How small can W⁵⁸⁺ be?

W⁵⁸⁺ (sulfur-like tungsten) has 16 electrons and a fixed nucleus, with H = Σᵢ(−½∇ᵢ² − 74/rᵢ) + W (continuum, nonrelativistic, atomic units), where W sums 1/rᵢⱼ over 120 pairs. What do bounds on energies prove about ⟨Σrᵢ⟩, ⟨Σrᵢ²⟩ and ⟨Σ1/rᵢ²⟩ in an exact ground state, of energy E?

Bounds are rounded outwards (lower ones down, upper ones up), as are the two percentages that pin ⟨Σ1/rᵢ²⟩. The gap and percentages come from the printed numbers.

The Hartree–Fock determinant [Ne] 3s² 3p⁴ ³P gives E ≤ −11692. So for an observable A and any number t, a lower bound L on H + tA gives, in the ground state, t⟨A⟩ ≥ L − E ≥ L + 11692. Smearing the 16 electrons to Gaussians of width s lowers their repulsion, and their difference from a screening charge (charges q shaped like exp(−r²/a²)) has a positive Coulomb energy. Dropping that square gives Onsager's inequality W ≥ Σᵢu(rᵢ) − D, with u(r) = maxₛ[Σq erf(r/√(a² + s²))/r − 1/(√(2π)s)] and D = ΣΣqq′/√(π(a² + a′²)). That leaves independent electrons, whose lowest levels we add up. At t = 0, (q, a) = (1.8, 0.02), (6.7, 0.06), (7.4, 0.17) gives D ≤ 1104.91 (the unrounded sum of self-energies near 64.6, 298, 129 and cross terms near 215, 87.8, 310). At a few radii, with one term for each Gaussian and the smeared electron's self-energy last, adding the terms as rounded:

r | best s | u(r) | screened charge 74 − ru
0.01 | 0.014 | 79 + 122 + 49 − 28 = 222 | 71.8
0.02 | 0.016 | 66 + 118 + 49 − 25 = 208 | 69.8
0.05 | 0.026 | 34.9 + 96.5 + 47.2 − 15.3 = 163.3 | 65.8
0.1 | 0.045 | 17.9 + 63.0 + 42.8 − 8.9 = 114.8 | 62.5
0.2 | 0.087 | 9.0 + 33.3 + 31.9 − 4.6 = 69.6 | 60.1
0.5 | 0.24 | 3.59 + 13.34 + 14.56 − 1.66 = 29.83 | 59.1

Lower bounds on the filled levels of −½∇² − 74/r + u are 1s² −2532.15, 2s² −550.77, 2p⁶ −538.24, 3s² −224.20, 3p⁴ −219.26, so E ≥ −10720.72 − 1104.91 ≥ −11826. That gap, 134 or 1.1% of the upper bound's size, gets divided by t, so t can't be small, while a large t distorts the atom.

The virial theorem puts the kinetic energy at T ≤ 11826. Hardy's inequality gives ⟨Σ1/rᵢ²⟩ ≤ 8T ≤ 94608. Filling oscillator shells, 2 × 1.5 + 6 × 2.5 + 8 × 3.5 = 46, gives ⟨Σrᵢ²⟩ ≥ 46²/2T ≥ 0.089. Filling hydrogenic ones gives ⟨Σ1/rᵢ⟩ ≤ 2√((2/2 + 8/8 + 6/18)T) ≤ 333, so ⟨Σrᵢ⟩ ≥ 16²/333 ≥ 0.76. Adding tA to the one-electron potential, and refitting the screening, gives, around the best t:

A | t | L | ⟨A⟩
Σ1/rᵢ² | −0.015 | −12273 | ≤ 38734
Σ1/rᵢ² | −0.03 | −12791 | ≤ 36634
Σ1/rᵢ² | −0.07 | −14766 | ≤ 43915
Σ1/rᵢ² | 0.02 | −11314 | ≥ 18900
Σ1/rᵢ² | 0.05 | −10685 | ≥ 20140
Σ1/rᵢ² | 0.1 | −9867 | ≥ 18250
Σrᵢ | 500 | −10998 | ≥ 1.38
Σrᵢ | 1000 | −10286 | ≥ 1.40
Σrᵢ | 2000 | −8960 | ≥ 1.36
Σrᵢ² | 1500 | −11454 | ≥ 0.158
Σrᵢ² | 3000 | −11189 | ≥ 0.167
Σrᵢ² | 7000 | −10583 | ≥ 0.158

With the term 3000r², (q, a) = (1.9, 0.021), (6.7, 0.064), (7.4, 0.12) gives D ≤ 1285.30 and, per electron, the lower bounds 1s² −2515.20, 2s² −513.70, 2p⁶ −506.66, 3d⁶ −134.18, so H + tA ≥ −9902.84 − 1285.30 ≥ −11189. Hence ⟨Σrᵢ²⟩ ≥ (−11189 + 11692)/3000 ≥ 0.167. Compared with t = 0, this filling has 6 more in 3d, with 2 fewer in 3s and 4 fewer in 3p.

With the term 1000r, (q, a) = (1.7, 0.02), (6.8, 0.06), (7.5, 0.12) gives D ≤ 1305.54 and, per electron, the lower bounds 1s² −2493.29, 2s² −454.27, 2p⁶ −453.51, 3d⁶ −60.63, so H + tA ≥ −8979.96 − 1305.54 ≥ −10286. Hence ⟨Σrᵢ⟩ ≥ (−10286 + 11692)/1000 ≥ 1.40.

The term −0.03/r² lowers the effective l of s states to √(¼ − 0.06) − ½ = −0.064. Then (q, a) = (1.9, 0.019), (6.7, 0.058), (7.4, 0.17) gives D ≤ 1152.64 and, per electron, the lower bounds 1s² −2908.01, 2s² −590.09, 2p⁶ −547.83, 3s² −234.28, 3p⁴ −221.63, so H + tA ≥ −11638.26 − 1152.64 ≥ −12791. Hence ⟨Σ1/rᵢ²⟩ ≤ (−12791 + 11692)/(−0.03) ≤ 36634.

For comparison, per electron in the determinant's (not canonical) orbitals:

subshell | ⟨1/r²⟩ | ⟨r⟩ | ⟨r²⟩
1s | 10821 | 0.0205 | 0.000559
2s | 1231 | 0.0853 | 0.00852
2p | 408 | 0.0722 | 0.00629
3s | 324 | 0.202 | 0.0463
3p | 107 | 0.191 | 0.0419
sum over all 16 | 27628 | 1.81 | 0.316

So ⟨Σ1/rᵢ²⟩, of which 1s supplies 78%, is pinned between 72% and 133% of the determinant's value. The bound on ⟨Σrᵢ⟩ reaches 77% (from T alone, 42%), and that on ⟨Σrᵢ²⟩, of which 3p supplies 53%, reaches 53% (from T alone, 28%). Neither gets an upper bound, since for t < 0 the energy is unbounded below.